8 particles with the Coulomb repulsion 1/r in a periodic 2D cell

8 identical classical particles lie in a periodic cell of area 8, which is a 60° rhombus. They and their images interact by v(r) = 1/r, in a uniform neutralizing background. Enclose e₀, the least value of the energy per particle e.

Bounds, including those on the frustration, are rounded outwards (lower ones down, upper ones up). Gaps come from the printed bounds.

The edges are 3.039, 3.039, and the wave exp(2πik·x) with indices (n₁ n₂) has k² = q/6.928, where q = n₁² + n₂² − n₁n₂. Take Ewald's split v = s + w with s = erfc(√π r)/r, and let a hat denote the Fourier transform. Then e = b + ½ Σ s(r) + ½ Σ m ŵ(k). The first sum is over a particle's partners and images, averaged over particles, and the second over k ≠ 0, with m = |Σ exp(2πik·x)|²/64. The constant is b = [−ŝ(0) − w(0)]/2 = −2. Both sums are nonnegative, and a particle's own images give 2.53×10⁻¹⁴, so e₀ ≥ −2.0000.

A Bravais lattice fits if its reciprocal basis has integer indices with determinant ±8. The best found are:
basis | q | first three r (partners) | ½ Σ s | ½ Σ m ŵ | e, at most
(1 3) (3 1) | 7, 7 | 1.005 (4), 1.316 (2), 1.52 (2) | 0.02421 | 0.02421 | −1.9515
(2 0) (1 4) | 4, 13 | 0.76 (2), 1.37 (4), 1.52 (2) | 0.076 | 0.076 | −1.848
(2 0) (2 4) | 4, 12 | 0.76 (2), 1.316 (2), 1.52 (6) | 0.076 | 0.076 | −1.848
(1 2) (4 0) | 3, 16 | 0.658 (2), 1.316 (2), 1.52 (2) | 0.1514 | 0.1514 | −1.697
None of 304 numerical descents beats the first.

Following Delsarte and Yudin, move a function g(x) = Σ g_k cos(2πk·x)/8 from the first sum to the second. Both stay nonnegative if g lies below s summed over images and g_k ≥ −ŵ(k), and the bound rises by [g₀ − g(0)]/2. Linear programs find g, and Taylor bounds on boxes prove the inequality. Gaps are relative to the 0.0485 between b and the upper bound. Unused waves have g_k = 0, so their ½ Σ m ŵ is dropped, which is listed for the best trial on the same scale. The relaxed (dual) optimum can give an unused wave an impossible m ≤ −0.002, and the first with k² < 5.5 is named.
q up to | waves | lower bound | gap | dropped | violated | seconds
1 | 6 | −1.9875 | 74% | 50% | m(2 1) = −0.29 | 0.06
4 | 18 | −1.9796 | 58% | 50% | m(4 3) = −0.077 | 0.07
7 | 30 | −1.9658 | 29% | 1.7% | m(4 3) = −0.077 | 0.07
13 | 54 | −1.9585 | 14% | 0.19% | m(4 4) = −0.24 | 0.09
21 | 84 | −1.9578 | 13% | under 0.1% | – | 0.09
31 | 120 | −1.9578 | 13% | under 0.1% | – | 0.04
So −1.9578 ≤ e₀ ≤ −1.9515.

Some waves of the best certificate, with m averaged over those related by symmetry (uncertified; 0 means zero within the solvers' tolerance):
indices | number | q | k | ŵ | ŵ + g_k | m, relaxed | m, trial
(1 1) | 6 | 1 | 0.380 | 0.897 | 0.904 | 0 | 0
(2 1) | 6 | 3 | 0.658 | 0.151 | 0.129 | 0 | 0
(2 2) | 6 | 4 | 0.760 | 0.0748 | 0.0493 | 0 | 0
(3 2) | 12 | 7 | 1.005 | 0.0117 | 0 | 0.21 | 0.33
(3 3) | 6 | 9 | 1.140 | 0.00375 | 0 | 0.57 | 0
(4 2) | 6 | 12 | 1.316 | 0.000738 | 0 | 0.051 | 0.33
(4 3) | 12 | 13 | 1.370 | 0.000435 | 0.0019 | 0 | 0
(4 4) | 6 | 16 | 1.520 | 9.17×10⁻⁵ | 0.0017 | 0 | 0.33
(5 3) | 12 | 19 | 1.656 | 2.00×10⁻⁵ | 0 | 0.045 | 0
Over all waves, and from unrounded values, the trial's ½ Σ (ŵ + g_k) m is 28% of the gap, with 28% from (4 4), and its pairs' s − g is the rest.

The infinite triangular crystal has e = −1.96052. This cell provably frustrates it, by between 0.0027 and 0.0091 per particle.